CH₃ torsion in propionyl fluoride: the A–E splitting

The CH₃ group of propionyl fluoride (SMILES CCC(=O)F), with the dihedral O–C–C–C near 130°, turns about its C–C bond. In cm⁻¹, on 2π-periodic functions,

H = −5.51 d²/dφ² + V, V = 1074(1 − cos 3φ)/2 + 2(1 − cos 6φ)/2.

V was fitted to MP2/def2-TZVP energies along a relaxed scan, and F = 5.51 comes from the reduced moment of inertia; the rounded numbers define H.

H mixes the waves exp(imφ) only within a class of m modulo 3. Let E_A and E_E be the lowest levels for m ≡ 0 and m ≡ 1, and bound δ = E_E − E_A. All claims are about this model, not about experiment.

Bounds, including derived ones, are rounded outwards (lower ones down, upper ones up). Widths, ratios and the difference of two Ritz values come from the printed numbers.

With c = cos 3φ, V = 539 − 537c − 2c² ≥ 0. The positive function exp(bc) has local energy Hψ/ψ = V + 49.59(bc − b²(1 − c²)). At b = 2.2 that is 298.9844 − 427.902c + 238.0156c², least at c = 0.899, so by Barta's inequality both levels are at least 106.66.

In plane waves the diagonal is 5.51m² + 538, and m is coupled to m ± 3 by −268.5 and to m ± 6 by −0.5. For E_E keep the 5 waves m = −5, −2, 1, 4, 7, whose diagonal entries are 675.75, 560.04, 543.51, 626.16, 807.99. The lowest eigenvector of this block is about (0.272, 0.558, 0.633, 0.430, 0.169), and gives E_E ≤ 124.2.

Since V ≥ 0 and E_E ≤ 124.2, on the omitted waves H − E_E is at least the diagonal matrix 5.51m² − 124.2, which is 228.44 at m = −8, 426.8 at m = 10, 542.51 at m = −11 and 806.99 at m = 13, and larger beyond. Eliminating them (a Schur complement) therefore takes at most Σₘ H_am H_mb/(5.51m² − 124.2) from the block, as a matrix in a and b. The corners lose 268.5²/228.44 + 0.5²/542.51 = 315.59 at m = −5 and 268.5²/426.8 + 0.5²/806.99 = 168.91 at m = 7; the off-diagonal entries beside them lose 0.588 and 0.315, and the diagonal loses 0.00109 at m = −2 and 0.000586 at m = 4. With 70.9 subtracted from its diagonal, the lowered block has the positive pivots 289.3, 238.8, 169.7, 128.6, 3.1. So E_E ≥ 70.9.

Keeping more waves of least |m| in each class gives (fewer than 3 do not bound δ, and are left out):

waves | E_A | E_E | δ | width/final δ | time
3 | [−3882, 183] | ≤ 186.3 | no bound | – | 5 ms
5 | [91.8, 122.3] | [70.9, 124.2] | [−52, 33] | 4600000 | 20 ms
7 | [111.9, 113.4] | [111.4, 113.7] | [−2.0, 1.8] | 210000 | 30 ms
9 | [112.549, 112.595] | [112.535, 112.618] | [−0.06, 0.07] | 7100 | 40 ms
11 | [112.56390, 112.56476] | [112.5636, 112.5655] | [−0.0012, 0.0016] | 150 | 60 ms
13 | [112.5641096, 112.5641193] | [112.564125, 112.564149] | [0.5×10⁻⁵, 4.0×10⁻⁵] | 1.9 | 90 ms
15 | [112.564111391, 112.564111460] | [112.56412976, 112.56412996] | [1.830×10⁻⁵, 1.857×10⁻⁵] | 0.015 | 100 ms
17 | [112.56411140169, 112.56411140202] | [112.5641297944, 112.5641297955] | [1.83923×10⁻⁵, 1.83939×10⁻⁵] | 8.7×10⁻⁵ | 100 ms

With 3 waves the omitted floor, 137.75 at |m| = 5, is not above the rounded upper bound 186.3, so E_E has no Schur bound. Barta's bound misses E_A by 5.9, or 320000 times δ, and the Schur bound overtakes it with 7 waves. The two levels' brackets separate with 13 waves. The difference of two Ritz values is no bound: with 11 waves it is 0.00074. For propionyl fluoride the splitting is 551.38 to 551.44 kHz, 3.34×10⁻⁶ of the free rotor's value 5.51 cm⁻¹.

Changing one thing at a time:

change | waves | E_A | δ | lower end/1.83923×10⁻⁵
CD₃ (F = 2.87) | 23 | [81.906, 81.907] | [1.199×10⁻⁸, 1.200×10⁻⁸] | 0.000652
CT₃ (F = 1.99) | 27 | [68.441, 68.442] | [6.146×10⁻¹¹, 6.147×10⁻¹¹] | 3.34×10⁻⁶
cos 6φ term dropped | 17 | [112.19, 112.20] | [1.86709×10⁻⁵, 1.86721×10⁻⁵] | 1.02
coefficient 1074 lowered to 910 | 17 | [103.40, 103.41] | [7.099×10⁻⁵, 7.100×10⁻⁵] | 3.86
coefficient 1074 raised to 1200 | 19 | [119.13, 119.14] | [6.936×10⁻⁶, 6.937×10⁻⁶] | 0.377

Without the term in cos 6φ H is Mathieu's operator with q = 1074/49.59 ≈ 21.6576. The deep-well formula 297.54·√(2/π)·q^(3/4)·exp(−4√q) gives 1.962×10⁻⁵, which is 1.05 times the certified 1.86709×10⁻⁵.

Gaps and ratios use the printed bounds unless stated. Intermediate decimals and uncertified values are each rounded from full precision. The final splitting is the row with 17 waves.